A moment bootstrap for the spinless t–V model on a chain with triangles, four-rings, pentagons and four sites per cell at n = 3/8

Spinless fermions move on an infinite one-dimensional lattice with sites A, B, C and D in each cell. Each cell's bonds, with the far end's cell offset in brackets, are of five types:
  α: A–B, C–D
  β: A–D, B–C
  γ: B–D
  δ: A–C(1)
  ζ: B–A(1), C–D(1)
Each site has four bonds.

  H = Σ_bonds [−t T_ij + V n_i n_j],

with T_ij = c†_i c_j + h.c. and n_i = c†_i c_i. Here t = 1 and V = −0.5. There are n = 3/8 fermions per site, or 3/2 per cell, and e is the ground-state energy per site. Which families of operators raise the lower bound on e most?

Bounds on e are rounded outwards (lower ones down, upper ones up), and a tiny safety margin can shift even round values. Gaps and percentages come from the rounded bounds.

For any operators O_a, the matrix ⟨O_a† O_b⟩ is positive semidefinite. The expectation values (moments) of a ground state averaged over the symmetries of H obey this. So the least energy of all symmetric moments that do, and that have the given density, is a lower bound, which a sum of squares certifies. Sites are named by position, so B1 is site B of cell 1. The equations of motion
  [c(A1), H] = −[c(B0) + c(B1) + c(D1) + c(C2)] − 0.5 [n(B0) + n(B1) + n(D1) + n(C2)] c(A1),
  [c(B0), H] = −[c(A0) + c(C0) + c(D0) + c(A1)] − 0.5 [n(A0) + n(C0) + n(D0) + n(A1)] c(B0)
suggest which O to try.

Positive density matrices on single bonds, kept throughout, give e ≥ −1.50001. At that optimum the amplitudes g = ⟨c†_i c_j⟩ around site A have Σg² = 4 × 0.375² ≈ 0.563, above Pauli's limit ⟨n⟩(1 − ⟨n⟩) = 0.375 × 0.625 ≈ 0.234. Operators are taken from windows: those of radius 0 to 2, counted in bonds, around the sites A0 B0 D0 hold 3, 8 and 15 sites. Taking as O every c_i and c†_i in the largest window gives −0.99217. With windows of radius 0, 1 and 2 this bound is −1.43729, −1.02735 and −0.99217.

Upper bounds come from trial states. Uncorrelated sites, filled at random, have energy −9/64. A Hartree–Fock state with about equal densities on equivalent sites gives e ≤ −0.91303. Matrix-product states of bond dimension 16, 40 and 100 give e ≤ −0.91344, −0.91550 and −0.91574. A gap is the distance from a lower bound to −0.91574, relative to the energy −9/64 + 0.91574 ≈ 0.77512 gained over the uncorrelated sites.

Each round now tries every remaining family and keeps the best. One-site operators fill the window of radius 2, and the others that of radius 1, which has 10 bonds. Here a pair i, j is a bond; a triple i, j, k is any three connected sites; l is two bonds from i; ñ_i = n_i − ½. Adjoints are included. The 5-site ρ is the density matrix of the sites A0 B0 D0 A1 C1. A ground state also has ⟨[H, O]⟩ = 0, which is tried for number-conserving O of low degree whose equation needs no new moments. Trials above a size limit were skipped. Each entry is the rise of the rounded lower bound, in percent of the distance 0.07643 from −0.99217 to the upper bound, and 0 stands for anything under 0.05.
family | new moments at first | round 1 | round 2 | round 3 | round 4 | round 5
{n_i, c†_i c_j} | 144 | 44.1 | 1.2 | 0 | 0 | 0
c_i c_j | 34 | 0 | 0 | 0 | 0 | 0
ñ_i c_j | 216 | 67.4 | kept | kept | kept | kept
c†_i c_j c_k | 711 | 53.5 | 14.1 | kept | kept | kept
ñ_i ñ_j c_k | 897 | 24.9 | 10.9 | not tried | not tried | not tried
c_i c_j c_k | 239 | 0 | 0.1 | 0.2 | 0.2 | kept
c†_i c_l | 144 | 0 | 0 | 0 | 0 | 0
ñ_i c_l | 424 | 0 | 13.3 | not tried | not tried | not tried
5-site ρ | 121 | 44.6 | 5.0 | 0.1 | 0.1 | 0.1
⟨[H, O]⟩ = 0 | 0 | no equations | 0.3 | 0.4 | kept | kept
Once ñ_i c_j is in, the gain from ñ_i c_l grows from 0% to 13.3%. Most of what {n_i, c†_i c_j} offered in round 1 is also supplied by ñ_i c_j. Most of what 5-site ρ offered in round 1 is also supplied by ñ_i c_j.

In the ladder each row adds to those above it. The last columns are some uncertified means at one optimum. Sums and limits use their unrounded values.
added | moments | largest matrix | seconds for this solve alone | lower bound | gap | T_ij on α | T_ij on β | T_ij on δ | T_ij on ζ | n_i n_j on ζ | Σg² | Pauli's limit
bonds only | 12 | 2 | <0.1 | −1.50001 | 75% | 0.750 | 0.750 | 0.750 | 0.750 | 0.000 | 0.563 | 0.234
c_i | 40 | 15 | <0.1 | −0.99217 | 9.9% | 0.345 | 0.475 | 0.505 | 0.273 | 0.238 | 0.168 | 0.238
ñ_i c_j | 256 | 35 | 0.1 | −0.94066 | 3.2% | 0.361 | 0.415 | 0.465 | 0.342 | 0.154 | 0.159 | 0.239
c†_i c_j c_k | 1058 | 86 | 0.9 | −0.92991 | 1.8% | 0.350 | 0.429 | 0.494 | 0.324 | 0.137 | 0.164 | 0.240
⟨[H, O]⟩ = 0 | 1058 | 86 | 0.8 | −0.92958 | 1.8% | 0.353 | 0.433 | 0.491 | 0.318 | 0.137 | 0.164 | 0.240
c_i c_j c_k | 1067 | 86 | 1 | −0.92946 | 1.8% | 0.353 | 0.433 | 0.491 | 0.318 | 0.137 | 0.164 | 0.240
5-site ρ | 1103 | 86 | 1 | −0.92935 | 1.8% | 0.352 | 0.433 | 0.493 | 0.318 | 0.137 | 0.164 | 0.240

From the bound −0.92935 after round 5, leaving out c_i costs 0.04080; ñ_i c_j costs 0.01010; c†_i c_j c_k costs 0.00724; ⟨[H, O]⟩ = 0 costs 0.00032; c_i c_j c_k costs 0.00013; 5-site ρ costs 0.00011.

The gap 0.01361 of the best bound splits among the terms of H by the difference of their uncertified means:
term | coefficient per site | mean in the bound | in the best trial state | part of the gap
T_ij on α bonds | −0.5 | 0.3520 | 0.3557 | −0.0019
n_i n_j on α bonds | −0.25 | 0.1259 | 0.1124 | 0.0034
T_ij on β bonds | −0.5 | 0.4334 | 0.4964 | −0.0315
n_i n_j on β bonds | −0.25 | 0.1085 | 0.0820 | 0.0066
T_ij on γ bonds | −0.25 | 0.5617 | 0.5854 | −0.0059
n_i n_j on γ bonds | −0.125 | 0.0497 | 0.0341 | 0.0020
T_ij on δ bonds | −0.25 | 0.4933 | 0.4944 | −0.0003
n_i n_j on δ bonds | −0.125 | 0.1200 | 0.1109 | 0.0011
T_ij on ζ bonds | −0.5 | 0.3179 | 0.2392 | 0.0394
n_i n_j on ζ bonds | −0.25 | 0.1366 | 0.1338 | 0.0007

Result: −0.92935 ≤ e ≤ −0.91574, a gap of 1.8%.